The Neumann gap of a polyomino of 17 squares

· · · · A · ·
· · · · B · ·
· · · · C D ·
· E · F G H I
J K L M N O ·
· · P · Q · ·

With ∂ψ/∂n = 0 on the boundary of these 17 unit squares, the continuum −∇² has λ₁ = 0. Bound λ₂. Refine the bounds with high-order elements.

Bounds are rounded outwards (lower ones down, upper ones up). Widths come from the printed bounds.

Let m be the mean of ψ on a square. Over adjacent pairs, Σ(m − m′)² ≤ ∫|∇ψ|², and the variance within the squares is at most ∫|∇ψ|²/π². Adding the variances between and within them gives 1/λ₂ ≤ 1/a + 1/π², where a is the gap of the squares' graph Laplacian.

Dropping DH, FM and HO leaves a tree. Join every pair of squares by its path. By Cauchy–Schwarz, 17/a is at most the largest total length of the paths through one link.

link | smaller side | sizes | each side's summed distances to it | total length
GN | ABCDFGHI | 8, 9 | 12, 19 | 8×9 + 9×12 + 8×19 = 332
MN | EJKLMP | 6, 11 | 11, 22 | 6×11 + 11×11 + 6×22 = 319
LM | EJKLP | 5, 12 | 6, 33 | 5×12 + 12×6 + 5×33 = 297
CG | ABCD | 4, 13 | 4, 32 | 4×13 + 13×4 + 4×32 = 232
KL | EJK | 3, 14 | 2, 46 | 3×14 + 14×2 + 3×46 = 208
BC | AB | 2, 15 | 1, 46 | 2×15 + 15×1 + 2×46 = 137
GH | HI | 2, 15 | 1, 37 | 2×15 + 15×1 + 2×37 = 119
AB | A | 1, 16 | 0, 61 | 16 + 61 = 77
EK | E | 1, 16 | 0, 61 | 16 + 61 = 77
JK | J | 1, 16 | 0, 61 | 16 + 61 = 77
HI | I | 1, 16 | 0, 52 | 16 + 52 = 68
LP | P | 1, 16 | 0, 50 | 16 + 50 = 66
CD | D | 1, 16 | 0, 48 | 16 + 48 = 64
FG | F | 1, 16 | 0, 39 | 16 + 39 = 55
NO | O | 1, 16 | 0, 38 | 16 + 38 = 54
NQ | Q | 1, 16 | 0, 38 | 16 + 38 = 54

So a ≥ 17/332 and λ₂ ≥ 0.0509. The full Laplacian has the diagonal (1, 2, 3, 2, 1, 2, 4, 4, 1, 1, 3, 3, 3, 4, 2, 1, 1). With 0.113 taken off it, the pivots are 0.887, 0.760, 1.57, 1.25, 0.887, 1.89, 2.40, 2.14, 0.419, 0.887, 0.632, 1.31, 1.36, 1.58, −1.65, 0.140, 0.100. Only O's is negative, so a > 0.113 and λ₂ ≥ 0.111. From above, try a bilinear ψ with these corner values:

  ·   ·   ·   · −17 −17   ·   ·
  ·   ·   ·   · −16 −16   ·   ·
  ·   ·   ·   · −13 −12 −11   ·
  ·  21  22  −2  −6  −9 −10 −10
 24  22  18   4  −2  −7  −9 −10
 24  22  15  10  −2  −5  −7   ·
  ·   ·  13  14  −4  −3   ·   ·

Summed from A to Q, ∫|∇ψ|² = (6 + 76 + 172 + 28 + 52 + 304 + 154 + 28 + 4 + 24 + 204 + 636 + 576 + 106 + 48 + 66 + 22)/6 = 1253/3, ∫ψ² = (9804 + 7348 + 3682 + 3982 + 15520 + 232 + 1372 + 2770 + 3424 + 19056 + 13440 + 5268 + 504 + 628 + 1788 + 6108 + 448)/36 = 47687/18 and ∫ψ = −3/2. Without its mean, ψ gives λ₂ ≤ 0.158. On triangles of diameter h, Crouzeix–Raviart elements with Liu's correction, and conforming linear ones, give these lower and upper bounds:

h | edges | lower | upper | width/upper | time
1 | 117 | 0.122 | 0.163 | 25% | 9 ms
1/2 | 438 | 0.132 | 0.149 | 11% | 20 ms
1/4 | 1692 | 0.1374 | 0.1439 | 4.5% | 40 ms
1/8 | 6648 | 0.1393 | 0.1419 | 1.8% | 0.3 s (also bounding λ₃ to λ₆)

The finest mesh also proves λ₃ ≥ ρ = 0.361. For a normalized trial state u of energy Λ < ρ and a field σ with div σ = −Λu and σ·n = 0 on the walls, let η² = ∫|σ − ∇u|². Lehmann–Goerisch gives 1/λ₂ ≤ 1/Λ + ρη²/(Λ²(ρ − Λ)).

degree | triangles | η² | lower | upper Λ | width/upper | time
2 | 68 | 0.0053 | 0.1360 | 0.1444 | 5.8% | 20 ms
3 | 332, graded | 6.3936×10⁻⁵ | 0.14054 | 0.14065464 | 0.082% | 50 ms
4 | 596, graded | 1.8×10⁻⁶ | 0.1406066 | 0.1406096 | 0.0021% | 0.1 s